A waveguide of width 4 with one bulge

x | 0 | 6 | 8 | 14 | 18 | 21 | 27 | 28
ceiling | 4 | 3 | 3 | 2 | 5 | 6 | 9 | 6
floor | 0 | 1 | −1 | 0 | 1 | 2 | 3 | 2

Two hard walls run straight between these heights, and level beyond them. Bound the eigenvalues λₙ of −∇² below the continuum.

Bounds are rounded outwards (lower ones down, upper ones up). Gaps and percentages come from the printed numbers.

The continuum's edge is π²/16 = 0.6168503. A cross-section of width w costs at least V = π²/w², so the lowest level of −f″ + Vf is a lower bound. Trial states f(x) times the local transverse ground state instead see W = V + (π²(a² + ab + b²)/3 + (a − b)²/4)/w², where a and b are the floor's and ceiling's slopes. So every level of −f″ + Wf is an upper bound (Born–Huang).

x | w | a, b | Ww²
0 to 6 | 4 to 2 | 1/6, −1/6 | 109π²/108 + 1/36 = 9.989
6 to 8 | 2 to 4 | −1, 0 | 4π²/3 + 1/4 = 13.41
8 to 14 | 4 to 2 | 1/6, −1/6 | 109π²/108 + 1/36 = 9.989
14 to 18 | 2 to 4 | 1/4, 3/4 | 61π²/48 + 1/16 = 12.61
18 to 21 | 4 | 1/3, 1/3 | 10π²/9 = 10.97
21 to 27 | 4 to 6 | 1/6, 1/2 | 121π²/108 + 1/36 = 11.09
27 to 28 | 6 to 4 | −1, −3 | 16π²/3 + 1 = 53.64

At the energy edge − κ², the solution that decays on the left starts with f′/f = κ. By Sturm, a level lies lower exactly if f has a node or ends with f′/f < −κ. In unit steps, integrate with each step's least V at κ = 0.44, and with its largest W at κ = 0. The integration carries unrounded values.

to x | w there | least V | f′/f | largest W | f′/f
1 | 11/3 | 0.617 | 0.440 | 0.743 | 0.121
2 | 10/3 | 0.734 | 0.516 | 0.899 | 0.342
3 | 3 | 0.888 | 0.635 | 1.110 | 0.592
4 | 8/3 | 1.097 | 0.781 | 1.405 | 0.830
5 | 7/3 | 1.388 | 0.951 | 1.835 | 1.070
6 | 2 | 1.813 | 1.155 | 2.497 | 1.350
7 | 3 | 1.097 | 0.876 | 3.352 | 1.642
8 | 4 | 0.617 | 0.580 | 1.490 | 1.017
9 | 11/3 | 0.617 | 0.493 | 0.743 | 0.576
10 | 10/3 | 0.734 | 0.536 | 0.899 | 0.546
11 | 3 | 0.888 | 0.641 | 1.110 | 0.660
12 | 8/3 | 1.097 | 0.782 | 1.405 | 0.845
13 | 7/3 | 1.388 | 0.951 | 1.835 | 1.072
14 | 2 | 1.813 | 1.155 | 2.497 | 1.350
15 | 5/2 | 1.579 | 1.084 | 3.151 | 1.581
16 | 3 | 1.097 | 0.866 | 2.017 | 1.216
17 | 7/2 | 0.806 | 0.681 | 1.401 | 0.934
18 | 4 | 0.617 | 0.526 | 1.029 | 0.711
19 | 4 | 0.617 | 0.474 | 0.685 | 0.459
20 | 4 | 0.617 | 0.454 | 0.685 | 0.363
21 | 4 | 0.617 | 0.446 | 0.685 | 0.317
22 | 13/3 | 0.526 | 0.381 | 0.693 | 0.299
23 | 14/3 | 0.453 | 0.298 | 0.590 | 0.209
24 | 5 | 0.395 | 0.207 | 0.509 | 0.080
25 | 16/3 | 0.347 | 0.106 | 0.443 | −0.096
26 | 17/3 | 0.307 | −0.013 | 0.390 | −0.382
27 | 6 | 0.274 | −0.172 | 0.345 | −1.176
28 | 4 | 0.274 | −0.402 | 3.352 | 1.065

The first ends above −0.44 with no node, so no level is below 0.4232. The second fails to show binding. These and finer steps give these levels, where with V only the first is a bound:

step | levels with V | with W
1 | 0.4267 | unbound
1/4 | 0.4491 | 0.5919
1/32 | 0.4567 | 0.5826

Cutting off a lead 1.5 widths down with a Robin wall of coefficient κ leaves a tail that costs at least its threshold minus κ². So λₙ is at least the smaller of that and the cut region's n-th level, which finite elements bound by Lehmann–Goerisch. The same functions, with tails that decay at the rate κ, give upper bounds. Binding is the edge minus the upper bound.

n | κ | lower | upper | binding/edge | gap/binding
1 | 0.2762 | 0.540491 | 0.540523 | 12.4% | 0.042%

Neumann cuts at x = 0 and 28 leave level 2 at or above 0.7791, so exactly one level lies below the edge. Of the binding energy of λ₁, in steps of 1/32, V gives 210%, and W gives 45%.